Bounds on ground-state correlations in the attractive Hubbard model on the chain at n = 1

Spin-½ electrons move on an infinite one-dimensional lattice. The bonds are j–(j+1). Each site has two bonds.

  H = −Σ_bonds t T_ij + Σ_sites (U/2) q_i²,

with T_ij = Σ_σ (c†_iσ c_jσ + h.c.) and q_i = n_i − 1. Here t = 1 and U = −6. There is n = 1 electron per site, and e is the ground-state energy per site. What can be proved about ⟨q_0²⟩ and ⟨S_0·S_1⟩, with S_i the spin at i, and about other local means, in any ground state averaged over the translations and point symmetries of H?

Bounds and proved ranges are rounded outwards (lower ends down, upper ends up), and a tiny safety margin can shift even round values. Percentages and ratios come from the printed numbers.

Averaging also over spin rotations and the particle–hole symmetry changes none of the means bounded here. The state's expectation values (moments) have the given density, and obey four more kinds of constraint. Minimizing and maximizing a mean over all symmetric moments that do so is a semidefinite program, whose dual certifies the range.

Positivity: ⟨O†O⟩ ≥ 0 for every O on one bond, and for all linear combinations of the following. Operators are taken from windows: those of radius 0 to 7, counted in bonds, around the sites 0 1 2 3 4 hold 5, 7, 9, 11, 13, 15, 17 and 19 sites. The largest supplies c_i; b_i. That of radius 6 supplies S_i; {n_i, n_i²}; c_i c_i; c†_i c_j; c_i c_j; q_i c_j; S_i c_j; c†_i c_j c_j; S_i S_j. Here a pair i, j is a bond; b_iσ = (2n_i,−σ − 1)c_iσ. Adjoints and all spin components are included. Positivity is also imposed for all O on the sites 0 1 2 3. These involve 743 moments and give e ≥ −3.4437.

Energy: a ground state lies below every trial state. Uncorrelated sites, filled at random so as to minimize just the on-site terms, have energy −3. A BCS state (on-site pair amplitudes up to 0.45) gives e ≤ −3.3240. Matrix-product states of bond dimension 16, 40 and 100 give e ≤ −3.4194, −3.4199 and −3.4200. So the moments' energy is held below −3.4200.

Stationarity: ⟨[H, O]⟩ = 0 for every number-conserving O. A search among O of low degree gave eleven independent equations with no new moments, raising the bound to −3.4435. An example follows. We write P_ij = c†_i↑ c†_i↓ c_j↓ c_j↑ + h.c., X_ij = Σ_σ (c†_iσ c_jσ + h.c.)(n_i,−σ − ½), Y_ij = Σ_σ (c†_iσ c_jσ + h.c.)(n_i,−σ − n_j,−σ)², S_ij = ½ c†_i σ c_j + h.c. (σ being the Pauli matrices) and R_kij = c†_k↑ c†_k↓ (c_i↓ c_j↑ + c_j↓ c_i↑) + h.c.
O = Σ_σ (n_i,−σ − ½) c†_iσ c_jσ − h.c., with i = 2, j = 1, gives after merging equivalent terms
  −1 + 2⟨q_1²⟩ − ⟨q_1 q_2⟩ + 4⟨S_1·S_2⟩ + 2⟨P_12⟩ − 3⟨Y_12⟩ + ⟨X_02⟩ − 0.5⟨q_2 T_13⟩ + 2⟨S_2·S_13⟩ + ⟨R_213⟩ = 0.
From the best trial state's unrounded means these terms are about −1.00, 1.77, 0.50, −0.16, 0.99, −2.12, −0.04, 0.07, −0.16 and 0.15, which cancel to two decimals. Without stationarity, the moments found at the lowest and highest ⟨q_0²⟩ make it −0.62 and 0.70.

Stability: the state is a ground state of H − μN for some chemical potential μ, so ⟨O†[H − μN, O]⟩ ≥ 0. This is imposed for linear combinations of one-site operators from the window of radius 6. Particle–hole symmetry allows μ = 0, so they may add or remove particles. For Hermitian O it is the sum rule ⟨[O, [H, O]]⟩ ≥ 0:
  O = q_0 gives 2⟨T_01⟩ ≥ 0.

The table has the proved ranges as constraints are added, and then as some are weakened again.
constraints | ⟨q_0²⟩ | ⟨S_0·S_1⟩ | seconds
single bonds and energy | 0.4742 to 0.9866 | −0.3944 to −0.0088 | <0.1
positivity and energy | 0.8237 to 0.9278 | −0.0615 to −0.0253 | 8
+ stationarity | 0.8525 to 0.8950 | −0.0469 to −0.0378 | 7
+ stability | 0.8525 to 0.8950 | −0.0469 to −0.0378 | 8
all four, with the mean-field ceiling −3.3240 | 0.7990 to 0.9214 | −0.0513 to −0.0282 | 7
no energy ceiling | 0.7971 to 1.0000 | −0.0513 to 0.0001 | 7
no energy ceiling and no stability | 0.0000 to 1.0000 | −0.3947 to 0.2500 | 5
For ⟨q_0²⟩, stationarity narrows the range by 59%. With no ceiling it is 4.8 times as wide, and there stability cuts 80% of the range. For ⟨S_0·S_1⟩, stationarity narrows the range by 75%. With no ceiling it is 5.6 times as wide, and there stability cuts 92% of the range.

With all constraints, the proved ranges are these, beside uncertified values.
mean | bonds apart | proved range | best trial state | mean field
⟨q_0²⟩ | 0 | 0.8525 to 0.8950 | 0.8837 | 0.8980
⟨T_01⟩ | 1 | 0.735 to 0.863 | 0.769 | 0.630
⟨T_03⟩ | 3 | −0.250 to 0.006 | −0.094 | −0.034
⟨S_0·S_1⟩ | 1 | −0.0469 to −0.0378 | −0.0401 | −0.0372
⟨S_0·S_2⟩ | 2 | −0.012 to 0.001 | −0.003 | −0.001
⟨S_0·S_3⟩ | 3 | −0.020 to 0.015 | −0.001 | −0.0001
⟨S_0·S_4⟩ | 4 | −0.022 to 0.022 | −0.0001 | −0.00001
⟨q_0 q_1⟩ | 1 | −0.674 to −0.361 | −0.497 | −0.050
⟨q_0 q_2⟩ | 2 | −0.014 to 0.477 | 0.183 | 0.001
⟨q_0 q_3⟩ | 3 | −0.621 to 0.252 | −0.161 | −0.0001
⟨q_0 q_4⟩ | 4 | −0.537 to 0.679 | 0.108 | 0.00001
⟨P_01⟩ | 1 | 0.372 to 0.574 | 0.497 | 0.448
⟨P_02⟩ | 2 | 0.054 to 0.352 | 0.183 | 0.398
⟨P_03⟩ | 3 | −0.181 to 0.575 | 0.161 | 0.398

The sign of the spin correlation is antiferromagnetic for ⟨S_0·S_1⟩, and left open for ⟨S_0·S_2⟩, ⟨S_0·S_3⟩ and ⟨S_0·S_4⟩. The ranges exclude the mean-field value of ⟨q_0²⟩, ⟨T_01⟩, ⟨S_0·S_1⟩, ⟨q_0 q_1⟩ and ⟨P_02⟩. The energy itself is known to 5.6% of the 0.4200 gained over the uncorrelated sites: −3.4435 ≤ e ≤ −3.4200.